Projector identities for a valence-bond solid on a graph of six sites and six bonds

H is a sum over bonds i–j of polynomials in x = Sᵢ·Sⱼ (ħ = 1). Enclose its lowest eigenvalue E₀ for
  (a) spins 1, 1, 1, 2, 1, 1, with x² + 4x on 1–2, 1–3, 3–5; x² + 4x on 2–4, 4–5; x on 4–6
  (b) spins 1, 1, 1, 5/2, 1, 3/2, with x² + 3x on 1–2, 1–3, 3–5; 2x² + 8x on 2–4, 4–5; 4x on 4–6
  (c) spins 1, 1, 1, 2, 1, 1, with x² + 5x on 1–2, 1–3, 3–5; x² + 6x on 2–4, 4–5; x on 4–6
  (d) spins 1, 1, 1, 2, 1, 1, with x² + 3x on 1–2, 1–3, 3–5; x² + 3x on 2–4, 4–5; x on 4–6

(a) On a bond of total spin S, x = [S(S+1) − sᵢ(sᵢ+1) − sⱼ(sⱼ+1)]/2, which gives each term's whole spectrum:
bonds | S | x | term
1–2, 1–3, 3–5 | 0, 1, 2 | −2, −1, 1 | −4, −3, 5
2–4, 4–5 | 1, 2, 3 | −3, −1, 2 | −3, −3, 12
4–6 | 1, 2, 3 | −3, −1, 2 | −3, −1, 2
The least values give E₀ ≥ 3·(−4) + 2·(−3) − 3 = −21.

Following Affleck, Kennedy, Lieb and Tasaki, split each spin s into 2s spins ½, put m singlets on each bond, and symmetrize each site. A bond then has S ≤ sᵢ + sⱼ − m. Expanding this state in coherent states shows that its ⟨x⟩ is (sᵢ + 1)(sⱼ + 1) times the mean of Ωᵢ·Ωⱼ for unit vectors with the weight Π(1 − Ωᵢ·Ωⱼ)ᵐ. On a bond in no loop, that mean is −m/(m + 2). On a loop of L single bonds it is (u + uᴸ⁻¹)/(1 + 3uᴸ), with u = −1/3. In the valence-bond state,
  1–2, 1–3, 3–5: m = 1 and S ≤ 1, so (x + 2)(x + 1) = x² + 3x + 2 vanishes and the term is −2 + x, with ⟨x⟩ = 2·2·(−13/40) = −13/10
  2–4, 4–5: m = 1 and S ≤ 2, so (x + 3)(x + 1) = x² + 4x + 3 vanishes and the term is −3
  4–6: m = 2 and S ≤ 1, so x = −3 and the term is −3
This gives ⟨H⟩ = 3·(−33/10) + 2·(−3) − 3 = −189/10 = −18.9.

Hence −21 ≤ E₀ ≤ −18.9, a gap of 23% of the combined range of the leftover multiples of x (9). Numerically (uncertified) E₀ ≈ −18.9351, so the lower bound has 98% of the slack.

(b) The spectra are
bonds | S | x | term
1–2, 1–3, 3–5 | 0, 1, 2 | −2, −1, 1 | −2, −2, 4
2–4, 4–5 | 3/2, 5/2, 7/2 | −7/2, −1, 5/2 | −7/2, −6, 65/2
4–6 | 1, 2, 3, 4 | −21/4, −13/4, −1/4, 15/4 | −21, −13, −1, 15
The least values give E₀ ≥ 3·(−2) + 2·(−6) − 21 = −39.

In the valence-bond state,
  1–2, 1–3, 3–5: m = 1 and S ≤ 1, so (x + 2)(x + 1) = x² + 3x + 2 vanishes and the term is −2
  2–4, 4–5: m = 1 and S ≤ 5/2, so (2x + 7)(x + 1) = 2x² + 9x + 7 vanishes and the term is −7 − x, with ⟨x⟩ = 2·(7/2)·(−13/40) = −91/40
  4–6: m = 3 and S ≤ 1, so x = −21/4 and the term is −21
This gives ⟨H⟩ = 3·(−2) + 2·(−189/40) − 21 = −36.45.

Hence −39 ≤ E₀ ≤ −36.45, a gap of 21% of the combined range of the leftover multiples of x (12). Numerically E₀ ≈ −36.6918, so the lower bound has 91% of the slack.

(c) The spectra are
bonds | S | x | term
1–2, 1–3, 3–5 | 0, 1, 2 | −2, −1, 1 | −6, −4, 6
2–4, 4–5 | 1, 2, 3 | −3, −1, 2 | −9, −5, 16
4–6 | 1, 2, 3 | −3, −1, 2 | −3, −1, 2
The least values give E₀ ≥ 3·(−6) + 2·(−9) − 3 = −39.

In the valence-bond state,
  1–2, 1–3, 3–5: m = 1 and S ≤ 1, so (x + 2)(x + 1) = x² + 3x + 2 vanishes and the term is −2 + 2x, with ⟨x⟩ = 2·2·(−13/40) = −13/10
  2–4, 4–5: m = 1 and S ≤ 2, so (x + 3)(x + 1) = x² + 4x + 3 vanishes and the term is −3 + 2x, with ⟨x⟩ = 2·3·(−13/40) = −39/20
  4–6: m = 2 and S ≤ 1, so x = −3 and the term is −3
This gives ⟨H⟩ = 3·(−23/5) + 2·(−69/10) − 3 = −153/5 = −30.6.

Hence −39 ≤ E₀ ≤ −30.6, a gap of 22% of the combined range of the leftover multiples of x (38). Numerically E₀ ≈ −30.9874, so the lower bound has 95% of the slack.

(d) The spectra are
bonds | S | x | term
1–2, 1–3, 3–5 | 0, 1, 2 | −2, −1, 1 | −2, −2, 4
2–4, 4–5 | 1, 2, 3 | −3, −1, 2 | 0, −2, 10
4–6 | 1, 2, 3 | −3, −1, 2 | −3, −1, 2
The least values give E₀ ≥ 3·(−2) + 2·(−2) − 3 = −13.

In the valence-bond state,
  1–2, 1–3, 3–5: m = 1 and S ≤ 1, so (x + 2)(x + 1) = x² + 3x + 2 vanishes and the term is −2
  2–4, 4–5: m = 1 and S ≤ 2, so (x + 3)(x + 1) = x² + 4x + 3 vanishes and the term is −3 − x, with ⟨x⟩ = 2·3·(−13/40) = −39/20
  4–6: m = 2 and S ≤ 1, so x = −3 and the term is −3
This gives ⟨H⟩ = 3·(−2) + 2·(−21/20) − 3 = −111/10 = −11.1.

Hence −13 ≤ E₀ ≤ −11.1, a gap of 19% of the combined range of the leftover multiples of x (10). Numerically E₀ ≈ −11.3395, so the lower bound has 87% of the slack.